Gap between bands −2 and −1 of a Dirac cone in a hexagonal superlattice with plane group p3m1

In the infinite plane, H = σ·p + U + mσz with p = −i∇ and

U = 0.2 C₂
m = 0.5 − 0.3 C₁
C₁ = sin x − sin y − sin(x − y)
C₂ = cos 2x + cos 2y + cos(2x − 2y)

The coordinates are the phases of the reciprocal basis vectors b₁ and b₂, the second anticlockwise of the first, and energies are in units of ħ|b₁| times the cone's velocity. Reciprocal vectors G = (h, j) have integer entries, and |G|² = h² + hj + j². Number the bands in order as …, −1, 1, …, continuing from the bare cones. Bound Δ = min E₋₁(k) − max E₋₂(k).

Bounds, including those on ‖W‖ and |k| below, are rounded outwards (lower ones down, upper ones up). Percentages and bounds on Δ come from the printed numbers.

Subdivision bounds the two entries of W = U + mσz: −0.58 ≤ 0.5 − 0.3 C₁ + 0.2 C₂ ≤ 1.26 and −1.58 ≤ −0.5 + 0.3 C₁ + 0.2 C₂ ≤ 0.26. So ‖W‖ ≤ 1.58.

H has no lowest level, so a truncated matrix A gives no bound by itself. In the window |E| < 1.1, and for |k| ≤ 0.578, an omitted wave keeps a margin d = |G| − 0.578 − 1.58 − 1.1. If every d is positive, the omitted block of H − E has an inverse between ±1/d, even while W is being switched on. So by the Schur complement, with N states kept, bands −2 and −1 lie between levels N/2 − 1 and N/2 of A − R and the same levels of A + R, where R = Σ W|p⟩⟨p|W/d over the omitted states. A bound counts only if it falls inside the window. Where a coarse search puts the edges:

states | least d | E₋₂ at K, in A | certified | E₋₁ at K, in A | certified
14 | (√3 − 0.578) − 2.68 ≈ −1.53 | −0.7150 | no bound | −0.5343 | no bound
38 | (√7 − 0.578) − 2.68 ≈ −0.61 | −0.6917 | no bound | −0.5246 | no bound
86 | (√13 − 0.578) − 2.68 ≈ 0.35 | −0.6805 | [−0.6832, −0.6773] | −0.5144 | [−0.5165, −0.5120]
170 | (√25 − 0.578) − 2.68 ≈ 1.74 | −0.68012 | [−0.68014, −0.68009] | −0.51418 | [−0.51421, −0.51416]

In A, E₋₂ is too low with 14, 38 or 86 states, and E₋₁ is too low with 14, 38 or 86 states. The lattice's symmetries, with the spin turned to match and time reversed for each reflection, leave 1/6 of the zone, a triangle with corners Γ = (0, 0), K′ = (2/3, −1/3) and K = (1/3, 1/3).

k | bare cones | E₋₂ | E₋₁
Γ | −1.00, 0 | [−0.930, −0.929] | [−0.378, −0.377]
(1/2, 0) | −0.50, −0.50 | [−0.732, −0.731] | [−0.484, −0.483]
K | −0.58, −0.58 | [−0.681, −0.680] | [−0.515, −0.514]
K′ | −0.58, −0.58 | [−0.798, −0.797] | [−0.490, −0.489]

A is affine in k. On a triangle, the top Ritz value of A + R in the centre's states up to band −2 is convex, and so greatest at a corner. Six triangles give E₋₂ ≤ −0.642:

corners | top Ritz value there
Γ, (1/3, −1/6), (1/6, 1/6) | −0.919, −0.808, −0.772
(1/6, 1/6), (1/3, −1/6), (1/3, 1/12) | −0.773, −0.812, −0.736
(1/6, 1/6), (1/3, 1/12), K | −0.768, −0.736, −0.642
(1/3, −1/6), (1/2, 0), (1/3, 1/12) | −0.809, −0.707, −0.737
(1/3, −1/6), K′, (1/2, 0) | −0.791, −0.770, −0.712
(1/3, 1/12), (1/2, 0), K | −0.729, −0.718, −0.649

For E₋₁, add to A − R a large multiple of the projector on the centre's states up to band −2. By its rank, the least eigenvalue is still at most the level that bounds E₋₁. That is concave, and so least at a corner. Six triangles give E₋₁ ≥ −0.552:

corners | least eigenvalue there
Γ, (1/3, −1/6), (1/6, 1/6) | −0.384, −0.445, −0.447
(1/6, 1/6), (1/3, −1/6), (1/3, 1/12) | −0.445, −0.443, −0.475
(1/6, 1/6), (1/3, 1/12), K | −0.452, −0.474, −0.552
(1/3, −1/6), (1/2, 0), (1/3, 1/12) | −0.449, −0.507, −0.472
(1/3, −1/6), K′, (1/2, 0) | −0.463, −0.517, −0.501
(1/3, 1/12), (1/2, 0), K | −0.481, −0.494, −0.542

Conversely, E₋₂ ≥ −0.68014 at K and E₋₁ ≤ −0.51416 there too, so Δ ≤ 0.16598. The slack is the distance to that, as a share of its size. Now bisect the worst cell repeatedly, each half keeping its parent's bound if that is better.

triangles | max E₋₂ ≤ | min E₋₁ ≥ | Δ ≥ | slack | time
6 + 6 | −0.642 | −0.552 | 0.090 | 46% | 0.7 s
24 + 24 | −0.67998 | −0.51440 | 0.16558 | 0.24% | 2.5 s

So 0.16558 ≤ Δ ≤ 0.16598. Discarding the cells whose bounds rule them out puts the maximum within 0.016 of K and the minimum within 0.019 of K, up to symmetry.